Quantum Max Cut on a graph with 7 vertices and 14 edges

On 7 qubits, hᵢⱼ = (1 − SWAPᵢⱼ)/2 projects on a singlet. Bound the top eigenvalue λ of Σ hᵢⱼ over the 14 edges 1–2, 1–4, 1–6, 2–3, 2–5, 2–7, 3–4, 3–6, 3–7, 4–5, 4–7, 5–6, 5–7, 6–7.

Bounds are rounded outwards (lower ones down, upper ones up). Percentages come from the printed bounds, and the share of λ that the cut achieves is rounded down.

Any state's score bounds λ from below. A maximum cut, {1,3,5,7} | {2,4,6}, misses 3–7, 5–7, and scores 12/2 as a product state. Singlets on the matching 2–7, 3–6, 4–5 leave 1/4 on the other edges, and score 3 + 11/4 = 5.75.

From above, a star of d edges has Σh ≤ (d+1)/2, so the positive parts of 2⟨h⟩ − 1 form a fractional matching. Its dual, yᵢ + yⱼ ≥ 1 with y = 1/2 on every vertex, gives λ ≤ (14 + 3.5)/2 = 8.75.

Squares of Hermitian operators are nonnegative, and expand by h² = h and {hᵢⱼ, hᵢₖ} = (hᵢⱼ + hᵢₖ − hⱼₖ)/2. Images are under the 12 symmetries generated by (4 6), (3 5) and (2 4).
  (2 − (h₁₂ + h₁₄ + h₁₆))² = 4 − 2(h₁₂ + h₁₄ + h₁₆) − 0.5(h₂₄ + h₂₆ + h₄₆), weight 12
  (7 − 3(h₁₂ + h₂₃ + h₂₅ + h₂₇))² = 49 − 19.5(h₁₂ + h₂₃ + h₂₅ + h₂₇) − 4.5(h₁₃ + h₁₅ + h₁₇ + h₃₅ + h₃₇ + h₅₇), weight 2, 3 images
  (7 − 3(h₂₃ + h₃₄ + h₃₆) − 4h₃₇)² = 49 − 18(h₂₃ + h₃₄ + h₃₆) − 22h₃₇ − 4.5(h₂₄ + h₂₆ + h₄₆) − 6(h₂₇ + h₄₇ + h₆₇), weight 1, 2 images
  (7 − 3(h₂₇ + h₄₇ + h₆₇) − 4(h₃₇ + h₅₇))² = 49 − 12(h₂₇ + h₄₇ + h₆₇) − 14(h₃₇ + h₅₇) − 6(h₂₃ + h₂₅ + h₃₄ + h₃₆ + h₄₅ + h₅₆) − 4.5(h₂₄ + h₂₆ + h₄₆) − 8h₃₅, weight 1
The weighted sum is ≥ 0, with constant 12×4 + 3×2×49 + 2×49 + 49 = 489. Dropping non-edges, each coefficient of −h should reach 63:
  1–2, 1–4, 1–6: 12×2 + 2×19.5 = 63
  2–3, 2–5, 3–4, 3–6, 4–5, 5–6: 2×19.5 + 18 + 6 = 63
  2–7, 4–7, 6–7: 2×19.5 + 2×6 + 12 = 63
  3–7, 5–7: 3×2×4.5 + 22 + 14 = 63
So λ ≤ 489/63 < 7.7620.

Diagonalization certifies 7.49999 ≤ λ ≤ 7.50001. Measured from the lower end, the stars are 17% off and these squares 3.5%. At level k of a hierarchy, a semidefinite program finds the best sum of squares of degree-k polynomials in Paulis or swaps:
  Pauli level 1 (8 moments): λ ≤ 11.0001, 47% off
  swap level 1 (28 moments): λ ≤ 7.5299, 0.40% off
  Pauli level 2 (28 moments): λ ≤ 7.5082, 0.11% off
  swap level 2 (44 moments, 0.2 s): λ ≤ 7.50001, <0.001% off

Uncertified ⟨h⟩ at swap level 1 (in brackets, the top eigenstate), for one edge of each symmetry class: 0.65 (0.62) on 1–2, 0.62 (0.62) on 2–3, 0.54 (0.62) on 2–7, 0.11 (0.00) on 3–7. The relaxation puts 7.606 on the 21 pairs within {1…7}, where a total spin ≥ 1/2 allows (7 − 1)(7 + 3)/8 = 7.5. That constraint alone gives 7.50001, closing over 99% of the gap.

Total spin 7/2 scores 0. For each lower total spin S, the top eigenvalue, and its bound from swap level 1 with ⟨hS²⟩ = S(S+1)⟨h⟩ imposed:
  S = 5/2, irrep [6,1], dimension 7 − 1 = 6: 3.5; bound 3.501
  S = 3/2, irrep [5,2], dimension 21 − 7 = 14: 6; bound 6.001
  S = 1/2, irrep [4,3], dimension 35 − 21 = 14: 7.5; bound 7.501
Only S = 1/2 has a bound reaching λ.

By the printed squares alone, the cut achieves 6/7.7620 ≥ 77.2% of λ.